Three lower bounds compared for a linear rotor in an axial field

(a) A linear rotor has H = L² + V with V = −(1/4) cos θ − cos²θ, in units of its rotational constant. E₀ is its lowest energy with L_z = 1. Bound E₀ by a solvable potential, by a factorization and by Temple's inequality.
(b) As in (a), with V = −cos θ − cos²θ.
(c) As in (a), with V = −2 cos θ − cos²θ.

Bounds are rounded outwards (lower ones down, upper ones up), and energy variances are rounded up. Gaps, percentages and ratios of misses come from the rounded numbers as printed.

(a) Writing ψ = f(θ) sin θ e^(iϕ) turns H into −∇² + V on f, where ∇²f = f″ + 3f′ cot θ, with weight sin³θ, and V gains the constant 2. With c = cos θ ∈ [−1, 1] and the constant 2 included, V = −c² − c/4 + 2.

Without V, level n is n(n + 3). Since
  V − 3/4 = −c² − c/4 + 5/4 = (1 − c)(c + 5/4) ≥ 0
min–max gives E₀ ≥ 3/4.

For real W(θ), integrating ‖f′ + Wf‖² by parts gives H = A†A + U, with A = d/dθ + W and U = V + div W − W², where div W = W′ + 3W cot θ. As A†A ≥ 0, E₀ ≥ inf U, and a number lies under U if the difference can be written with no negative term. With W = ac sin θ, U = a²c⁴ + (−a² + 5a − 1)c² − c/4 + 2 − a, and inf U is largest near a = 0.261. For W = (c/4) sin θ,
  div W = 5c²/4 − 1/4 and W² = c²/16 − c⁴/16
  U = c⁴/16 + 3c²/16 − c/4 + 7/4
  U − 5/3 = c⁴/16 + 3c²/16 − c/4 + 1/12 = (3/16)(c − 2/3)² + c⁴/16 ≥ 0
so E₀ ≥ 5/3 > 1.6666.

Let E₁ be the next level in this sector. Without V, level n is n(n + 3). Since
  V − 3/4 = −c² − c/4 + 5/4 = (1 − c)(c + 5/4) ≥ 0
min–max gives E₁ ≥ 4 + 3/4 = 19/4. If E₁ ≥ ρ, then (H − E₀)(H − ρ) ≥ 0, so a state of mean energy η < ρ and variance σ² gives Temple's bounds η − σ²/(ρ − η) ≤ E₀ ≤ η.

For f = 1, (H − 2)f = −c² − c/4. Averaging over the normalized measure, ⟨cⁿ⁺²⟩/⟨cⁿ⟩ = (n + 1)/(n + 5) and odd moments vanish, so ⟨c²⟩ = 1/5 and ⟨c⁴⟩ = 3/35. Then
  (f, (H − 2)f) = ⟨−c² − c/4⟩ = −1/5
  ‖(H − 2)f‖² = ⟨c⁴ + c³/2 + c²/16⟩ = 3/35 + 1/80 = 11/112
so η = 2 − 1/5 = 9/5 and σ² = 11/112 − (1/5)² = 163/2800. Thus E₀ ≥ 9/5 − (163/2800)/(19/4 − 9/5) = 2941/1652 > 1.7802.

So 1.7802 ≤ E₀ ≤ 1.8000, a gap of 0.65% of the height above the bottom of the well (3.04). Numerically (uncertified) E₀ ≈ 1.79184. On the same scale the lower bounds 0.7500, 1.6666 and 1.7802 miss it by 34%, 4.1% and 0.38%, and the upper by 0.27%. Here Temple's inequality comes 0.12524/0.01164 ≈ 11 times closer than the factorization.

(b) With c = cos θ ∈ [−1, 1] and the constant 2 included, V = −c² − c + 2.

Without V, level n is n(n + 3). Since
  V = −c² − c + 2 = (1 − c)(c + 2) ≥ 0
min–max gives E₀ ≥ 0.

With W = (bc + a) sin θ, U = b²c⁴ + 2abc³ + (a² − b² + 5b − 1)c² + (−2ab + 4a − 1)c − a² − b + 2, and inf U is largest near a = 0.265 and b = 0.196. For W = (c/5 + 4/15) sin θ,
  div W = c² + 16c/15 − 1/5 and W² = −c⁴/25 − 8c³/75 − 7c²/225 + 8c/75 + 16/225
  U = c⁴/25 + 8c³/75 + 7c²/225 − c/25 + 389/225
  U − 861/500 = (c − 1/4)²[(c + 1)(c/25 + 13/150) + 373/97200] + (7/4860)(c − 37/40)² ≥ 0
so E₀ ≥ 861/500 = 1.722.

Without V, level n is n(n + 3). Since
  V = −c² − c + 2 = (1 − c)(c + 2) ≥ 0
min–max gives E₁ ≥ 4.

For f = 1 + c/4 + c²/8, (H − 2)f = −c⁴/8 − 3c³/8 − 1/4. Averaging over the normalized measure, ⟨cⁿ⁺²⟩/⟨cⁿ⟩ = (n + 1)/(n + 5) and odd moments vanish, so ⟨c²⟩ = 1/5, ⟨c⁴⟩ = 3/35, ⟨c⁶⟩ = 1/21 and ⟨c⁸⟩ = 1/33. Then
  ‖f‖² = ⟨c⁴/64 + c³/16 + 5c²/16 + c/2 + 1⟩ = 3/2240 + 1/16 + 1 = 2383/2240
  (f, (H − 2)f) = ⟨−c⁶/64 − 5c⁵/64 − 7c⁴/32 − 3c³/8 − c²/32 − c/16 − 1/4⟩ = −1/1344 − 3/160 − 1/160 − 1/4 = −1853/6720
  ‖(H − 2)f‖² = ⟨c⁸/64 + 3c⁷/32 + 9c⁶/64 + c⁴/16 + 3c³/16 + 1/16⟩ = 1/2112 + 3/448 + 3/560 + 1/16 = 2773/36960
so η = 2 + (−1853/6720)/(2383/2240) = 12445/7149 and σ² = (2773/36960)/(2383/2240) − (1853/7149)² < 0.00335. Thus E₀ ≥ 12445/7149 − 0.00335/(4 − 12445/7149) > 1.73932.

So 1.73932 ≤ E₀ ≤ 1.74081, a gap of 0.040% of the height above the bottom of the well (3.74). Numerically (uncertified) E₀ ≈ 1.740229. On the same scale the lower bounds 0.00000, 1.72200 and 1.73932 miss it by 47%, 0.49% and 0.024%, and the upper by 0.016%. Here Temple's inequality comes 0.018229/0.000909 ≈ 20 times closer than the factorization.

(c) With c = cos θ ∈ [−1, 1] and the constant 2 included, V = −c² − 2c + 2.

Without V, level n is n(n + 3). Since
  V + 1 = −c² − 2c + 3 = (1 − c)(c + 3) ≥ 0
min–max gives E₀ ≥ −1.

With W = a sin θ, U = (a² − 1)c² + (4a − 2)c + 2 − a², and inf U is largest near a = 0.500. For W = (1/2) sin θ,
  div W = 2c and W² = 1/4 − c²/4
  U = 7/4 − 3c²/4
  U − 1 = 3/4 − 3c²/4 = (3/4)(1 − c²) ≥ 0
so E₀ ≥ 1.

Without V, level n is n(n + 3). Since
  V + 1 = −c² − 2c + 3 = (1 − c)(c + 3) ≥ 0
min–max gives E₁ ≥ 4 − 1 = 3.

For f = 1 + 7c/12 + c²/4, (H − 2)f = −c⁴/4 − 13c³/12 + c²/3 + c/3 − 1/2. Averaging over the normalized measure, ⟨cⁿ⁺²⟩/⟨cⁿ⟩ = (n + 1)/(n + 5) and odd moments vanish, so ⟨c²⟩ = 1/5, ⟨c⁴⟩ = 3/35, ⟨c⁶⟩ = 1/21 and ⟨c⁸⟩ = 1/33. Then
  ‖f‖² = ⟨c⁴/16 + 7c³/24 + 121c²/144 + 7c/6 + 1⟩ = 3/560 + 121/720 + 1 = 2957/2520
  (f, (H − 2)f) = ⟨−c⁶/16 − 5c⁵/12 − 115c⁴/144 − 29c³/36 + 29c²/72 + c/24 − 1/2⟩ = −1/336 − 23/336 + 29/360 − 1/2 = −1237/2520
  ‖(H − 2)f‖² = ⟨c⁸/16 + 13c⁷/24 + 145c⁶/144 − 8c⁵/9 − 13c⁴/36 + 47c³/36 − 2c²/9 − c/3 + 1/4⟩ = 1/528 + 145/3024 − 13/420 − 2/45 + 1/4 = 3733/16632
so η = 2 + (−1237/2520)/(2957/2520) = 4677/2957 and σ² = (3733/16632)/(2957/2520) − (1237/2957)² < 0.0163. Thus E₀ ≥ 4677/2957 − 0.0163/(3 − 4677/2957) > 1.5701.

So 1.5701 ≤ E₀ ≤ 1.5817, a gap of 0.25% of the height above the bottom of the well (4.58). Numerically (uncertified) E₀ ≈ 1.58017. On the same scale the lower bounds −1.0000, 1.0000 and 1.5701 miss it by 56%, 13% and 0.22%, and the upper by 0.033%. Here Temple's inequality comes 0.58017/0.01007 ≈ 58 times closer than the factorization.